Ground-state conditions that use the Hamiltonian: 8 electrons in 7 orbitals of the singlet [C]1C=NN=N1

The singlet C₂HN₃ (SMILES [C]1C=NN=N1, with its heavy atoms numbered from the left). It lies in the xy plane. Bond lengths in Å: C1–C2 1.36; C2–N3 1.32; N4–N5, C1–N5 1.29. We keep 8 electrons in 7 atom-centred combinations of RHF/6-31G orbitals, and freeze the other 26. They are 1 = sp(N3), 2 = pz(C1), 3 = pz(C2), 4 = pz(N5), 5 = pz(N4), 6 = pz(N3), 7 = p(C1).

H = Σ h_pq E_pq + ½ Σ (pq|rs)(E_pq E_rs − δ_qr E_ps), where E_pq = a_p†a_q + b_p†b_q, and a and b annihilate up and down electrons. Our bounds are for this finite model, defined by these rounded integrals, with h_pq = h_qp, (pq|rs) = (qp|rs) = (rs|pq) and all others zero. Repulsion integrals under 2 were replaced by their mean field. All energies are in millihartree.
h11 = −3306, h22 = −2484, h33 = −2456, h44 = −2441, h55 = −2693, h66 = −3222, h77 = −2441, h17 = 48, h23 = −130, h24 = −146, h25 = −32, h26 = −28, h34 = 4, h35 = −13, h36 = −114, h45 = −125, h46 = −9, h56 = −86
(11|11) = 788, (11|22) = 213, (11|33) = 304, (11|44) = 198, (11|55) = 307, (11|66) = 657, (11|77) = 222, (22|22) = 645, (22|33) = 327, (22|44) = 348, (22|55) = 251, (22|66) = 242, (22|77) = 557, (33|33) = 634, (33|44) = 210, (33|55) = 223, (33|66) = 341, (33|77) = 312, (44|44) = 750, (44|55) = 356, (44|66) = 221, (44|77) = 354, (55|55) = 731, (55|66) = 342, (55|77) = 276, (66|66) = 735, (66|77) = 252, (77|77) = 605
(13|13) = 2, (16|16) = 89, (23|23) = 4, (24|24) = 4, (27|27) = 32, (36|36) = 4, (45|45) = 4, (47|47) = 3, (56|56) = 4, (57|57) = 2, (67|67) = 2
(11|17) = 7, (11|23) = −2, (11|25) = 2, (11|26) = 4, (11|35) = 3, (11|36) = −13, (11|45) = −3, (11|46) = 4, (11|56) = −14, (22|17) = −2, (22|23) = −6, (22|24) = −6, (22|26) = 2, (22|36) = −2, (33|23) = −5, (33|24) = −4, (33|26) = 3, (33|34) = 6, (33|35) = 2, (33|36) = −9, (33|56) = −3, (44|23) = −5, (44|24) = −9, (44|25) = 4, (44|34) = 8, (44|45) = −13, (44|46) = 4, (44|56) = −4, (55|17) = 4, (55|25) = 5, (55|26) = 3, (55|34) = 2, (55|35) = 5, (55|36) = −2, (55|45) = −9, (55|46) = 2, (55|56) = −12, (66|17) = 2, (66|25) = 3, (66|26) = 6, (66|34) = 2, (66|35) = 4, (66|36) = −10, (66|45) = −3, (66|46) = 5, (66|56) = −13, (77|17) = −2, (77|23) = −7, (77|24) = −7, (77|26) = 2, (77|34) = 2, (77|35) = 2, (77|36) = −2, (77|45) = −3, (77|46) = 2
(13|16) = −5, (15|16) = −4, (16|67) = −7

We want to raise a lower bound on the energy E of the lowest singlet by using that it is an eigenstate, and not just any state. The variational 2-RDM (two-electron reduced density matrix) lower bound, or bootstrap, is a semidefinite program. Its unknowns are the one- and two-body moments (expectation values), and it minimizes ⟨H⟩ under conditions that the true state meets. The moments that it finds, the minimizer, need not be those of any state. They can be taken real, and averaged over spin rotations and the changes of orbitals' signs that leave H unchanged. They obey the sum rules ⟨N⟩ = 8, ⟨E_pq N⟩ = 8⟨E_pq⟩ and ⟨S²⟩ = 0, with ⟨b_p†a_q S₊⟩ = 0 since S₊ = Σ a_p†b_p annihilates a singlet. The usual conditions are ⟨O†O⟩ ≥ 0 for every O that removes two electrons (the P condition), adds two (Q) or moves one (G), and each splits into a singlet and a triplet block by the spin of O. We first tried the removal, attachment and spin-flip conditions below on top of P, Q and G, with thresholds just under the exact ones, but together they closed only 3% of the gap. So, to give them more to do, we start with P and Q alone. At each step we try further conditions, going on to larger ones, up to a limit, if none gains much. We shortlist them by their results, and from that list keep the cheapest that gains at least nine tenths as much as the best.

For orbital 1, say, α1 = a1†a1, β1 = b1†b1, α1′ = 1 − α1, n1 = E11, m1 = 2 − n1, q1 = n1 − 1, S1 is its spin, and z1, s1 and d1 project on zero, single and double occupation. A configuration lists the number of electrons in each orbital. The upper bound comes from a trial state, here the lowest singlet eigenvector, at −13938.233. Its main configurations, with their weights rounded down, are 2211110 12.7%, 2111210 10.5%, 2112110 10.3%, 2111120 8.5%, 2121110 7.8%, 2201120 5.5%. Numbers are computed in floating point unless they are called proved. Proved bounds are rounded outwards. Unproved energies and gains can be off by 1 in their last digit, as we round them so that they add up. Working uses the printed numbers, an expectation value given without working uses the unrounded moments, and a 0 may be a small number rounded.

If O takes the state into sectors whose energies are all at least E + Δ, then ⟨O†[H, O]⟩ ≥ Δ⟨O†O⟩. With O a combination of single annihilators (removal) or creators (attachment), this is a matrix condition on the two-body moments, as in the extended Koopmans theorem. For spin flips, O is a combination of the a_p†b_q, and we add the same inequality for O†, which cancels the three-body terms.

We need proved thresholds Δ. The trial state proves E ≤ −13938.233, and P, Q and G prove these bounds on the neighbouring sectors, all rounded outwards.
Removing an electron gives a doublet, at least −13565.407. So removal energies are at least −13565.407 − (−13938.233) ≥ 372.
Adding an electron gives a doublet, at least −13896.119. So attachment energies are at least −13896.119 − (−13938.233) ≥ 42.
Flipping a spin gives a triplet, at least −13884.071. So spin-flip energies are at least −13884.071 − (−13938.233) ≥ 54.

Step 1. P and Q give −14347.561, which leaves a gap of 409.328. We show a few of the moments, rounded, in units of 10⁻³. We mostly pick ones that differ a lot from the trial state's, or that a test below depends on.
moment | meaning | trial state | minimizer
n7 | electrons in p(C1) | 67 | 996
m1n7 | holes in sp(N3) times electrons in p(C1) | 63 | −1335
q3q4 | excess electrons in pz(C2) times excess electrons in pz(N5) | −1 | 2877
q6n7 | excess electrons in pz(N3) times electrons in p(C1) | 33 | 1135
S1·S7 | spin correlation of sp(N3) and p(C1) | −47 | −748
E52 | an electron from pz(C1) to pz(N4) | −236 | 37
E71 | an electron from sp(N3) to p(C1) | −323 | −74
Against the trial state, the minimizer changes the terms of H that move no electrons by −1014.25. Among the others, it saves most on moving an electron from pz(C1) to pz(N4) (−8.58).

The largest Δ at which each condition holds in the trial state is 446 for removal, 76 for attachment and 120 for spin flips, and in the minimizer 583, 103 and 7. That leaves out the eigenvectors of the right-hand side's matrix with eigenvalues under 0.0001.

At each step we search separately for broken removal, attachment and spin-flip inequalities, and reserve up to two numbered tests for them in this step, and up to one in each later step, even if other kinds of test promise more. To find the other numbered tests, we scan thousands of simple inequalities at the minimizer, and pick a few that it breaks, favouring short ones with a large estimated gain.

(1) This tests the energy of flipping a spin in p(C1), with O = a7†b7. We write out the commutator's largest terms, with the moments as plain numbers, and add the others last.
⟨[O†, [H, O]]⟩ = ⟨−59 E71 + 7 E16E76 + 7 E61E76 + (256/3) S2·S7 − 4 E71q5 + 7 E71m1 + 2 E71q2 + …⟩ = −59(−0.0742) + 7(0.0662) + 7(0.0635) + (256/3)(0.0042) − 4(−0.0472) + 7(0.0165) + 2(0.0567) + 0.2 ≈ 6.26
⟨O†O + OO†⟩ = ⟨n7 − 2 d7⟩ = 0.9946
With Δ = 54, ⟨[O†, [H, O]]⟩ − Δ⟨O†O + OO†⟩ = 6.26 − 54(0.9946) ≈ −47.45, which is impossible. The trial state gives 17.68. Mixing in 47.45/65.13 ≈ 73% of the trial state would repair it, so alone it can close at most that much of the gap.

(2) An odd number of electrons in sp(N3), pz(N4), pz(N3) and p(C1) leaves a net spin. With Y = m1 − q5 − q6 + n7 − 1 and T = S1 + S5 + S6 + S7, Y + 2Tz is odd, so its square is at least 1, and averaging over rotations gives 3Y² + 4T² ≥ 3.
⟨Y²⟩ = ⟨3 − m1 + 2 q5 + 2 q6 − n7 + 2 z1 − s5 − s6 + 2 d7 − 2 m1q5 − 2 m1q6 + 2 m1n7 + 2 q5q6 − 2 q5n7 − 2 q6n7⟩ = 3000 − 763 + 2(320) + 2(253) − 996 + 2(0) − 664 − 723 + 2(1) − 2(756) − 2(763) + 2(−1335) + 2(−337) − 2(−127) − 2(1135) = −7396
⟨T²⟩ = ⟨¾ s1 + ¾ s5 + ¾ s6 + ¾ s7 + 2 S1·S5 + 2 S1·S6 + 2 S1·S7 + 2 S5·S6 + 2 S5·S7 + 2 S6·S7⟩ = ¾(762) + ¾(664) + ¾(723) + ¾(995) + 2(0) + 2(0) + 2(−748) + 2(−64) + 2(−5) + 2(20) = 764
⟨3Y² + 4T² − 3⟩ = 3(−7396) + 4(764) − 3000 = −22132, which is impossible. The trial state gives 5904. So alone it can close at most 22132/28036 ≈ 79% of the gap.

Erdahl's T2 condition is ⟨O†O + OO†⟩ ≥ 0 for any sum O of products of a creator followed by two annihilators. The three-body terms cancel. Braces limit O to some orbitals. Doublet or quartet limits O to that spin.
A condition's cost is its number of Lagrange multipliers: one for an equation or inequality, and r(r + 1)/2 for each spin block with r rows, which makes 3724 for P, Q and G. Its least eigenvalue is that of its matrix at the current minimizer, in the moments' units, with a row for each distinct product of operators. Its gain is the rise in the bound when we add it and solve again.
To search for good orbitals for a type of condition, we estimate the gains of many choices, solve with up to three of the most promising, and list the best. Other candidates may just take the orbitals of a numbered test. In all we solve with 10 conditions, and list 8.
condition | cost | least eigenvalue | gain
(2) alone | 1 | – | 128.903
(1) alone | 1 | – | 79.684
removal energies ≥ 372 | 28 | – | 0.000
attachment energies ≥ 42 | 28 | – | 0.000
quartet T2 on {3,4,5} | 45 | −777 | 72.581
spin-flip energies ≥ 54 | 1225 | – | 82.788
singlet G | 1225 | −1631 | 384.827
triplet G | 1225 | −736 | 100.903
We keep singlet G, and the gap falls to 24.501.

Step 2.
moment | meaning | trial state | minimizer
n7 | electrons in p(C1) | 67 | 141
z1 | sp(N3) empty | 1 | 2
S1·S7 | spin correlation of sp(N3) and p(C1) | −47 | −62
S2·S4 | spin correlation of pz(C1) and pz(N5) | −194 | −237
E72² | a pair from pz(C1) to p(C1) | −54 | −146

(3) An odd number of electrons in p(C1) leaves a net spin. With Y = n7 − 1 and T = 2 S1 + S7, Y + 2Tz is odd, so 3Y² + 4T² ≥ 3.
⟨Y²⟩ = ⟨1 − n7 + 2 d7⟩ = 1000 − 141 + 2(18) = 895
⟨T²⟩ = ⟨3 s1 + ¾ s7 + 4 S1·S7⟩ = 3(74) + ¾(105) + 4(−62) ≈ 53
⟨3Y² + 4T² − 3⟩ = 3(895) + 4(53) − 3000 = −103, which is impossible. The trial state gives 2.7.

The stability condition is ⟨[O†, [H, O]]⟩ ≥ 0 for every combination O of the E_pq, which keeps N and S and so can't lower the energy.
We solve with 11 conditions, and list 9.
condition | cost | least eigenvalue | gain
(3) alone | 1 | – | 0.512
(2) alone | 1 | – | 0.000
removal energies ≥ 372 | 28 | – | 0.000
attachment energies ≥ 42 | 28 | – | 0.000
(3) for every choice of orbitals | 42 | – | 0.512
quartet T2 on {2,3,4} | 45 | −14 | 1.238
triplet G | 1225 | −22 | 6.609
spin-flip energies ≥ 54 | 1225 | – | 0.000
stability condition | 1225 | – | 0.000
The last addition has cut the gain of (2) from 128.903 to 0.000. We keep triplet G, and the gap falls to 17.892.

Step 3.
moment | meaning | trial state | minimizer
m1 | holes in sp(N3) | 65 | 80
n7 | electrons in p(C1) | 67 | 144
S1·S7 | spin correlation of sp(N3) and p(C1) | −47 | −59
S2·S4 | spin correlation of pz(C1) and pz(N5) | −194 | −220
E72² | a pair from pz(C1) to p(C1) | −54 | −124

(4) This tests the energy of flipping a spin in sp(N3) and p(C1), with O = a1†b1 + a7†b7.
⟨[O†, [H, O]]⟩ = ⟨(56/3) E61E76 + (28/3) E71 + (28/3) E71q6 + (256/3) S2·S7 + (712/3) S1·S6 + (40/3) E61E13 − (20/3) E63m1 + …⟩ = (56/3)(0.2178) + (28/3)(−0.3336) + (28/3)(−0.1323) + (256/3)(0.0127) + (712/3)(0.0024) + (40/3)(0.0211) − (20/3)(0.0362) + (−0.17) ≈ 1.24
⟨O†O + OO†⟩ = ⟨m1 + n7 − 2 z1 − 2 d7 + (8/3) S1·S7⟩ = 0.0357
With Δ = 54, ⟨[O†, [H, O]]⟩ − Δ⟨O†O + OO†⟩ = 1.24 − 54(0.0357) ≈ −0.69, which is impossible. The trial state gives 0.27. So alone it can close at most 0.69/0.96 ≈ 72% of the gap.

(5) W = 8 S1·S7 + 3 S1·S2 vanishes unless sp(N3) has an unpaired electron. If only orbital 7 has one too, W ≥ −6, and if only 2 has, W ≥ −9/4. If both have, W is 11/4 in the quartet and −25/4 or ¾ in the doublets. So W ≥ −(25/4) s1.
⟨(25/4) s1 + 8 S1·S7 + 3 S1·S2⟩ = (25/4)(73) + 8(−59) + 3(−4) = −27.75, which is impossible. The trial state gives 12.5. So alone it can close at most 27.75/40.25 ≈ 69% of the gap.

T1 is like T2, but for products of three annihilators. Three sets in braces give the orbitals for each of O's three factors. We can ask that a few orbitals have a positive reduced density matrix, with only the electron numbers and spins that the other orbitals can complete. Its higher moments are new unknowns, shared with any other condition on those orbitals. A density matrix has a row for each allowed state. Higher moments are chosen to make the least eigenvalue as large as possible, even where kept conditions share them.
We solve with 20 conditions, and list 12.
condition | cost | least eigenvalue | gain
(4) alone | 1 | – | 0.109
(5) alone | 1 | – | 0.212
attachment energies ≥ 42 | 28 | – | 0.000
removal energies ≥ 372 | 28 | – | 0.000
quartet T2 on {2,3,4} | 45 | −2.5 | 0.087
quartet T2 on {1,2,7} | 45 | −2.8 | 0.479
density matrix of {1,2,7} | 105 | −0.19 | 0.623
T1 on {2,4,5,6} | 220 | −9.6 | 1.590
quartet T2 on {2,3,4,6} | 300 | −8.1 | 1.428
T1 on {3,4}{4,5,6}{2,3,4,5} | 423 | −18 | 5.928
quartet T2 on {2,3,4,5,6}†{2,4,5}{3,4,5} | 465 | −9.2 | 2.622
spin-flip energies ≥ 54 | 1225 | – | 0.203
The last addition has raised the gain of spin-flip energies ≥ 54 from 0.000 to 0.203. We keep T1 on {3,4}{4,5,6}{2,3,4,5}, and the gap falls to 11.964.

Step 4. The unit is now 10⁻⁴.
moment | meaning | trial state | minimizer
n7 | electrons in p(C1) | 675 | 1175
z1 | sp(N3) empty | 11 | 31
S1·S7 | spin correlation of sp(N3) and p(C1) | −468 | −590
S5·S7 | spin correlation of pz(N4) and p(C1) | 7 | −71
E71 | an electron from sp(N3) to p(C1) | −3232 | −3397
Against the trial state, the minimizer changes the terms of H that move no electrons by −16.20. Among the others, it saves most on moving an electron from sp(N3) to p(C1) (−2.20), then a pair from pz(C1) to p(C1) (−1.94), then a pair from sp(N3) to pz(N3) (−1.23).

(6) This tests the amplitude for moving two electrons from sp(N3) and pz(C1) to pz(C2) and p(C1) with the T2 operators u = b1†a1a7, v = b1†a2a3, w = b1†a3a5 and x = b3†a1a2, writing (u,v) for ⟨u†v + vu†⟩.
(u,u) = ⟨α1β1′α7 + α1′β1α7′⟩ = ⟨½ m1 − z1 + ⅔ S1·S7⟩ = −21, which is already impossible
(v,v) = ⟨β1′α2α3 + β1α2′α3′⟩ = ⟨¼ − ¼ q2 − ¼ q3 + ¼ m1q2 + ¼ m1q3 + ¼ q2q3 + ⅓ S1·S2 + ⅓ S1·S3 + ⅓ S2·S3⟩ = 568
(w,w) = ⟨β1′α3α5 + β1α3′α5′⟩ = ⟨¼ − ¼ q3 − ¼ q5 + ¼ m1q3 + ¼ m1q5 + ¼ q3q5 + ⅓ S1·S3 + ⅓ S1·S5 + ⅓ S3·S5⟩ = 1794
(x,x) = ⟨α1α2β3′ + α1′α2′β3⟩ = ⟨¼ + ¼ q2 − ¼ q3 − ¼ m1q2 + ¼ m1q3 − ¼ q2q3 + ⅓ S1·S2 + ⅓ S1·S3 + ⅓ S2·S3⟩ = 2616
(u,v) = ⟨a1†a7†a3a2⟩ = ⟨⅙ E12E73 − ⅙ E72E13⟩ = −10
(u,w) = ⟨a1†a7†a5a3⟩ = ⟨⅙ E13E75 − ⅙ E73E15⟩ = −12
(u,x) = ⟨−a7†b3†b1a2⟩ = ⟨−⅓ E31E72 − ⅙ E71E32⟩ = 98
(v,w) = ⟨a5†a2 − a5†a2β1′ − a5†a2α3⟩ = ⟨⅓ E52 − ⅓ E52m1 − ⅙ E52q3 + ⅙ E51E12 + ⅙ E32E53⟩ = −804
(v,x) = ⟨a3†b3†b1a1⟩ = ⟨½ E31²⟩ = −103
(w,x) = 0
For O = 20u + v + w − x, (O,O) = 400(−21) + 568 + 1794 + 2616 + 40(−10) + 40(−12) − 40(98) + 2(−804) − 2(−103) − 2(0) = −9624, which is impossible. The trial state gives 2561. So alone it can close at most 9624/12185 ≈ 79% of the gap.

T2′ extends T2 by letting each of its two squares add its own single annihilators, on any of the same orbitals, to O.
We solve with 26 conditions, and list 12. From a long list like this one we also drop some at random, but never the best of all.
condition | cost | least eigenvalue | gain
(6) alone | 1 | – | 0.234
(6) with any coefficients | 10 | −25 | 0.366
removal energies ≥ 372 | 28 | – | 0.000
attachment energies ≥ 42 | 28 | – | 0.000
density matrices of {1,2,7}, {1,3,7} and {1,6,7} | 315 | −1.7 | 0.525
density matrices of {1,2,7}, {1,3,7}, {1,5,7} and {1,6,7} | 420 | −1.7 | 0.525
T1 on {2,3,4,5,7} | 875 | −73 | 1.277
T2′ on {2,5,6}†{3,4}{2,3,4,6} | 1201 | −56 | 0.420
spin-flip energies ≥ 54 | 1225 | – | 0.000
density matrices of {2,3,4,5} and {2,3,4,7} | 1804 | −2.5 | 5.431
T1 on {2,3,4,5,6,7} | 2695 | −90 | 4.235
T2′ on {2,3,5,6} | 2928 | −74 | 0.633
We keep the density matrices of {2,3,4,5} and {2,3,4,7}, and the gap falls to 6.533.

Step 5.
moment | meaning | trial state | minimizer
n7 | electrons in p(C1) | 675 | 1029
S3·S5 | spin correlation of pz(C2) and pz(N4) | −44 | −107
S5·S7 | spin correlation of pz(N4) and p(C1) | 7 | −41
E71 | an electron from sp(N3) to p(C1) | −3232 | −3425
E61² | a pair from sp(N3) to pz(N3) | −180 | −272

We solve with 11 conditions, and list 8.
condition | cost | least eigenvalue | gain
attachment energies ≥ 42 | 28 | – | 0.000
removal energies ≥ 372 | 28 | – | 0.000
density matrices of {1,2,7}, {1,3,7}, {1,4,7} and {1,6,7} | 420 | −1.1 | 0.432
spin-flip energies ≥ 54 | 1225 | – | 0.031
quartet T2 on {2,3,4,5,6} | 1275 | −65 | 1.595
T1 on {2,3,4,5,6,7} | 2695 | −58 | 1.265
T2′ on {3,4,5,6}†{2,3,4,5,6}{2,3,4,5,6} | 6925 | −97 | 1.965
all of T1 | 6958 | −68 | 2.777
We keep all of T1, and the gap falls to 3.756.

How much does the threshold matter? The least spin-flip energy, from the sectors' lowest eigenvalues, is 97.9. We impose the spin-flip condition with several thresholds, valid or not.
Δ | bound at the start | with our other additions
4 | −14347.561 | −13941.989
54 | −14264.773 | −13941.989
124 | −14159.115 | −13941.879
169 | −14096.797 | −13910.294
219 | over 100 above the trial state | over 100 above the trial state
From Δ = 169 on, a result lies above the trial state's −13938.233. So a threshold that is only guessed can give a false bound.

Our five additions cost 11635. Leaving out each addition in turn would lose 7.158, 0.272, 0.000, 1.710 and 2.777. So T1 on {3,4}{4,5,6}{2,3,4,5} could now be dropped. For comparison, P, Q and G leave 17.892 alone, or 0.684 with all of T2′.

For the conditions that we kept, the Lagrange multipliers write H as a constant plus terms with nonnegative expectation values (a sum-of-squares certificate, too long to print). Rounding them and the trial state, checking in exact arithmetic and rounding the result outwards proves −13941.990 ≤ E ≤ −13938.233.
Evaluating the certificate in the trial state shows where the remaining gap is, rounded so as to add up: 0.022 in P, 0.586 in Q, 0.971 in singlet G, 0.198 in triplet G, 0.470 in the density matrices of {2,3,4,5} and {2,3,4,7} and 1.509 in all of T1. The other condition has under 0.001.